The binding threshold of a well with an algebraic tail in three dimensions

(a) A particle in three dimensions has H = −∇² + V with V = gP and P = 1/(1 + r²)³ − 3/(1 + r²)⁴ (ħ²/2m = 1). Enclose the coupling g* > 0 above which it has a negative level.
(b) As in (a), with P = 1/(1 + r²)³ − 5/(1 + r²)⁴.

Bounds are rounded outwards (lower ones down, upper ones up). Gaps and percentages come from the rounded numbers as printed.

(a) A lowest bound state would be nodeless, and so lie among radial states. Here ∇²ψ = ψ″ + 2ψ′/r, with weight r². Put y = 1/(1 + r²) ∈ (0, 1], so that y′ = −2ry², r² = 1/y − 1 and P = y³ − 3y⁴. For real W(r), integrating ‖ψ′ + Wψ‖² by parts gives H = A†A + U, with A = d/dr + W and U = V + div W − W², where div W = W′ + 2W/r. As A†A ≥ 0, H ≥ inf U, and a number lies under U if the difference can be written with no negative term. If U ≥ 0 at some g, nothing binds there or at any smaller g.

At g = 4, W = r(2y/3 + 2y²) has
  div W = 2y/3 − 2y²/3 + 8y³ and W² = 4y/9 + 20y²/9 + 4y³/3 − 4y⁴
  U = 2y/9 − 26y²/9 + 32y³/3 − 8y⁴ = 8y(1 − y)(y − 1/6)² ≥ 0
so g* ≥ 4.

At g = 5, W = r(y + y² + 3y³/2) has
  div W = y + y² − y³/2 + 9y⁴ and W² = y + y² + 2y³ − y⁴ − 3y⁵/4 − 9y⁶/4
  U = 5y³/2 − 5y⁴ + 3y⁵/4 + 9y⁶/4 = y³(y − 2/3)²(9/4 + 9y/4) + (3/2)y³(1 − y)² ≥ 0
so g* ≥ 5.

Take ψ = φ = y. Averaging over the normalized φ², ⟨yⁿ⁺¹⟩/⟨yⁿ⟩ = (2n + 1)/(2(n + 2)), so ⟨y⟩ = 1/4, ⟨y²⟩ = 1/8, ⟨y³⟩ = 5/64 and ⟨y⁴⟩ = 7/128. Then
  kinetic = ⟨4y − 4y²⟩ = 1 − 1/2 = 1/2
  potential/g = ⟨y³ − 3y⁴⟩ = 5/64 − 21/128 = −11/128
so it binds once g > (1/2)/(11/128) = 64/11, and g* ≤ 64/11 < 5.82.

So 5.00 ≤ g* ≤ 5.82, a gap of 15% of g* itself. Numerically (uncertified) g* ≈ 5.295. On the same scale the lower bounds 4.00 and 5.00 miss it by 24% and 5.6%, and the upper by 9.9%.

(b) Put y = 1/(1 + r²) ∈ (0, 1], so that y′ = −2ry², r² = 1/y − 1 and P = y³ − 5y⁴.

At g = 3/2, W = r(y + y²) has
  div W = y + y² + 4y³ and W² = y + y² − y³ − y⁴
  U = 13y³/2 − 13y⁴/2 = (13/2)y³(1 − y) ≥ 0
so g* ≥ 3/2.

At g = 9/4, W = r(y + y² + 5y³/4) has
  div W = y + y² + y³/4 + 15y⁴/2 and W² = y + y² + 3y³/2 − y⁴ − 15y⁵/16 − 25y⁶/16
  U = y³ − 11y⁴/4 + 15y⁵/16 + 25y⁶/16 = (25/16)y⁴(y − 1/2)² + (5/2)y³(y − 201/320)² + 559y³/40960 ≥ 0
so g* ≥ 9/4.

Take ψ = φ = y. Averaging over the normalized φ², ⟨yⁿ⁺¹⟩/⟨yⁿ⟩ = (2n + 1)/(2(n + 2)), so ⟨y⟩ = 1/4, ⟨y²⟩ = 1/8, ⟨y³⟩ = 5/64 and ⟨y⁴⟩ = 7/128. Then
  kinetic = ⟨4y − 4y²⟩ = 1 − 1/2 = 1/2
  potential/g = ⟨y³ − 5y⁴⟩ = 5/64 − 35/128 = −25/128
so it binds once g > (1/2)/(25/128) = 64/25, and g* ≤ 64/25 = 2.56.

So 2.25 ≤ g* ≤ 2.56, a gap of 13% of g* itself. Numerically (uncertified) g* ≈ 2.342. On the same scale the lower bounds 1.50 and 2.25 miss it by 36% and 3.9%, and the upper by 9.3%.